Quantum Max Cut on a ring of 16 with third-neighbour bonds

On 16 qubits, hᵢⱼ = (1 − SWAPᵢⱼ)/2 projects on a singlet. Bound the top eigenvalue λ of Σ hᵢⱼ over the 32 edges 1–2, 1–4, 1–14, 1–16, 2–3, 2–5, 2–15, 3–4, 3–6, 3–16, 4–5, 4–7, 5–6, 5–8, 6–7, 6–9, 7–8, 7–10, 8–9, 8–11, 9–10, 9–12, 10–11, 10–13, 11–12, 11–14, 12–13, 12–15, 13–14, 13–16, 14–15, 15–16.

Bounds are rounded outwards (lower ones down, upper ones up). Percentages come from the printed bounds, and the share of λ that the cut achieves is rounded down.

Any state's score bounds λ from below. A maximum cut, {1,3,5,7,9,11,13,15} | {2,4,6,8,10,12,14,16}, takes every edge, and scores 32/2 as a product state. Singlets on the matching 1–16, 2–15, 3–6, 4–7, 5–8, 9–12, 10–13, 11–14 leave 1/4 on the other edges, and score 8 + 24/4 = 14.

From above, a star of d edges has Σh ≤ (d+1)/2, so the positive parts of 2⟨h⟩ − 1 form a fractional matching. Its dual, yᵢ + yⱼ ≥ 1 with y = 1 on {1,3,5,7,9,11,13,15} (0 elsewhere), gives λ ≤ (32 + 8)/2 = 20.

Squares of Hermitian operators are nonnegative, and expand by h² = h and {hᵢⱼ, hᵢₖ} = (hᵢⱼ + hᵢₖ − hⱼₖ)/2. Images are under the 32 symmetries generated by (1 2)(3 16)(4 15)(5 14)(6 13)(7 12)(8 11)(9 10) and (1 16 15 14 13 12 11 10 9 8 7 6 5 4 3 2).
  (5 − 2(h₁,₂ + h₁,₄ + h₁,₁₄ + h₁,₁₆))² = 25 − 10(h₁,₂ + h₁,₄ + h₁,₁₄ + h₁,₁₆) − 2(h₂,₄ + h₂,₁₄ + h₂,₁₆ + h₄,₁₄ + h₄,₁₆ + h₁₄,₁₆), weight 1, 16 images
The weighted sum is ≥ 0, with constant 16×25 = 400. Dropping non-edges, each coefficient of −h should reach 20:
  16 edges like 1–2: 2×10 = 20
  16 edges like 1–4: 2×10 = 20
So λ ≤ 400/20 = 20.

Diagonalization certifies 19.2757 ≤ λ ≤ 19.2758. Measured from the lower end, the stars are 3.8% off and these squares 3.8%. At level k of a hierarchy, a semidefinite program finds the best sum of squares of degree-k polynomials in Paulis or swaps:
  Pauli level 1 (8 moments): λ ≤ 32.0001, 66% off
  swap level 1 (220 moments, 0.2 s): λ ≤ 19.4554, 0.93% off
  Pauli level 2 (220 moments, 0.4 s): λ ≤ 19.4019, 0.65% off

Uncertified ⟨h⟩ at swap level 1 (in brackets, the top eigenstate), for one edge of each symmetry class: 0.62 (0.61) on 1–2, 0.60 (0.59) on 1–4.

Total spin 8 scores 0. For each lower total spin S, the top eigenvalue, and its bound from swap level 1 with ⟨hS²⟩ = S(S+1)⟨h⟩ imposed:
  S = 7, irrep [15,1], dimension 16 − 1 = 15: 4; bound 4.038
  S = 6, irrep [14,2], dimension 120 − 16 = 104: 7.674; bound 7.962
  S = 5, irrep [13,3], dimension 560 − 120 = 440: 10.891; bound 11.337
  S = 4, irrep [12,4], dimension 1820 − 560 = 1260: 13.628; bound 14.052
  S = 3, irrep [11,5], dimension 4368 − 1820 = 2548: 15.857; bound 16.213
  S = 2, irrep [10,6], dimension 8008 − 4368 = 3640: 17.553; bound 17.835
  S = 1, irrep [9,7], dimension 11440 − 8008 = 3432: 18.704; bound 18.915
  S = 0, irrep [8,8], dimension 12870 − 11440 = 1430: 19.276; bound 19.456
Only S = 0 has a bound reaching λ.

By the printed squares alone, the cut achieves 16/20 ≥ 80.0% of λ.